The order of the low levels of LiH₃⁴⁺ (line, R = 0.8 bohr)

Two electrons move in the continuum around fixed nuclei: Li, H(1), H(2) and H(3) lie on a line in that order, with spacing R, where R = 0.8. In atomic units Ĥ = h₁ + h₂ + 1/r₁₂, with h = −∇²/2 − 3/r_Li − 1/r_H(1) − 1/r_H(2) − 1/r_H(3). Energies omit the nuclear repulsion, 2·1/0.8 + 3/0.8 + 1/1.6 + 3/1.6 + 3/2.4 = 10. The point group is C∞v, of whose rotations about the z axis only multiples of 45° are used to sort the states. Levels are numbered 1¹Σ⁺, 2¹Σ⁺, … in each sector. How much of their order can be proved?

Bounds are rounded outwards (lower ones down, upper ones up). Gaps come from the printed numbers.

The states of h below −0.95 are counted by the eigenvalues above 1 of its Birman–Schwinger kernel. Expanding that in 2024 Sturmians, with a bound on the rest, shows that eigenvalue number 28 is at most 0.973, so there are only 27: 9×σ + 5×π + 3×δ + φ. Gaussian orbitals |i⟩ approximate those, and 2×π + 4×σ more allow for correlation. Bounds on their residuals prove h ≥ Σ eᵢ|i⟩⟨i| − 0.95(1 − P), where P projects on all 35. These are the main ones used below, with their radius about the centre of charge, their mean inverse distance from each kind of centre (which shows where they sit) and their e:

orbital | √⟨r²⟩ | ⟨1/r_Li⟩ | ⟨1/r_H(1)⟩ | ⟨1/r_H(2)⟩ | ⟨1/r_H(3)⟩ | e
1σ | 0.896 | 2.92 | 1.41 | 0.69 | 0.44 | −6.880
2σ | 1.07 | 0.97 | 1.37 | 1.55 | 0.93 | −4.296
1π | 1.43 | 0.89 | 0.89 | 0.68 | 0.48 | −2.900
3σ | 1.63 | 0.80 | 1.03 | 0.96 | 1.17 | −2.824
4σ | 2.0 | 0.87 | 0.63 | 0.51 | 0.44 | −2.400
2π | 2.0 | 0.59 | 0.60 | 0.65 | 0.59 | −1.954
5σ | 2.4 | 0.54 | 0.58 | 0.67 | 0.50 | −1.876
1δ | 2.3 | 0.50 | 0.52 | 0.47 | 0.40 | −1.647

Without repulsion a configuration has its bare energy, the sum of its e. A state with an electron outside P is only known to lie above −6.880 − 0.95 = −7.830, a ceiling on every bound from these orbitals. Bazley's projection restores part of the repulsion: by Cauchy–Schwarz, 1/r₁₂ is at least the operator that is (Q r₁₂ Q)⁻¹ on a set Q of configurations and 0 elsewhere, so that replacement lowers every level. Here Q holds all 1225 products, and the true Ĥ in the same space gives upper bounds (50 s). Each gap is relative to the level's distance below the one-electron ion at −6.878.

level | leading configuration (uncertified) | its bare energy | lower | upper | gap
1¹Σ⁺ | (1σ)² 96% | −6.880 − 6.880 = −13.760 | −12.197 | −12.061 | 2.6%
1³Σ⁺ | 1σ 2σ 98% | −6.880 − 4.296 = −11.176 | −10.468 | −10.457 | 0.31%
2¹Σ⁺ | 1σ 2σ 90% | −6.880 − 4.296 = −11.176 | −10.310 | −10.258 | 1.5%
2³Σ⁺ | 1σ 3σ 95% | −6.880 − 2.824 = −9.704 | −9.072 | −9.050 | 1.0%
1³Π | 1σ 1π 96% | −6.880 − 2.900 = −9.780 | −9.051 | −9.031 | 0.93%
1¹Π | 1σ 1π 91% | −6.880 − 2.900 = −9.780 | −8.983 | −8.944 | 1.9%
3¹Σ⁺ | 1σ 3σ 87% | −6.880 − 2.824 = −9.704 | −8.959 | −8.892 | 3.3%
3³Σ⁺ | 1σ 4σ 96% | −6.880 − 2.400 = −9.280 | −8.668 | −8.653 | 0.85%
4¹Σ⁺ | 1σ 4σ 88% | −6.880 − 2.400 = −9.280 | −8.602 | −8.558 | 2.6%
2³Π | 1σ 2π 93% | −6.880 − 1.954 = −8.834 | −8.313 | −8.293 | 1.4%
2¹Π | 1σ 2π 88% | −6.880 − 1.954 = −8.834 | −8.289 | −8.258 | 2.2%
4³Σ⁺ | 1σ 5σ 92% | −6.880 − 1.876 = −8.756 | −8.284 | −8.271 | 0.93%
5¹Σ⁺ | 1σ 5σ 86% | −6.880 − 1.876 = −8.756 | −8.269 | −8.247 | 1.6%
1³Δ | 1σ 1δ 94% | −6.880 − 1.647 = −8.527 | −8.079 | −8.053 | 2.2%
1¹Δ | 1σ 1δ 93% | −6.880 − 1.647 = −8.527 | −8.078 | −8.050 | 2.4%

The same calculation puts every other level at −7.974 or above, so exactly 5·1 + 3·2 + 4·3 + 3·6 = 41 states lie lower, counting each level's spin and spatial degeneracy. The proved order is 1¹Σ⁺ < 1³Σ⁺ < 2¹Σ⁺ < {2³Σ⁺, 1³Π} < {1¹Π, 3¹Σ⁺} < 3³Σ⁺ < 4¹Σ⁺ < 2³Π < {2¹Π, 4³Σ⁺, 5¹Σ⁺} < {1³Δ, 1¹Δ}, with chains of overlapping enclosures in braces. Within braces, 4³Σ⁺ lies below 5¹Σ⁺. Repulsion puts 2³Σ⁺ below 1¹Π, although 1σ 3σ starts 0.076 above 1σ 1π.

Separate Temple–Lehmann bounds with correlated Gaussians narrow 1¹Σ⁺ to [−12.0714005, −12.0713744], 1³Σ⁺ to [−10.458291, −10.458181], 2¹Σ⁺ to [−10.26464, −10.26417] and 1³Π to [−9.034997, −9.034407]. That sharpens the order to 1¹Σ⁺ < 1³Σ⁺ < 2¹Σ⁺ < 2³Σ⁺ < 1³Π < {1¹Π, 3¹Σ⁺} < 3³Σ⁺ < 4¹Σ⁺ < 2³Π < {2¹Π, 4³Σ⁺, 5¹Σ⁺} < {1³Δ, 1¹Δ}. Within braces, 4³Σ⁺ lies below 5¹Σ⁺.

Where one configuration makes up at least half of both a triplet and a singlet of the same symmetry, the best of these enclosures test Hund's rule. The means are those of the pure configuration in each spin:

configuration | levels | ⟨r₁₂⟩ | ⟨1/r₁₂⟩ | singlet − triplet | lower level
1σ 2σ | 1³Σ⁺, 2¹Σ⁺ | 1.55, 1.39 | 0.751, 1.01 | [0.193541, 0.194121] | triplet
1σ 3σ | 2³Σ⁺, 3¹Σ⁺ | 1.92, 1.84 | 0.672, 0.837 | [0.091, 0.180] | triplet
1σ 1π | 1³Π, 1¹Π | 1.49, 1.38 | 0.794, 0.945 | [0.051407, 0.090997] | triplet
1σ 4σ | 3³Σ⁺, 4¹Σ⁺ | 1.79, 1.75 | 0.655, 0.795 | [0.051, 0.110] | triplet
1σ 2π | 2³Π, 2¹Π | 2.16, 2.14 | 0.562, 0.604 | [0.004, 0.055] | triplet
1σ 5σ | 4³Σ⁺, 5¹Σ⁺ | 2.39, 2.38 | 0.511, 0.539 | [0.002, 0.037] | triplet
1σ 1δ | 1³Δ, 1¹Δ | 2.30, 2.30 | 0.502, 0.509 | [−0.025, 0.029] | undecided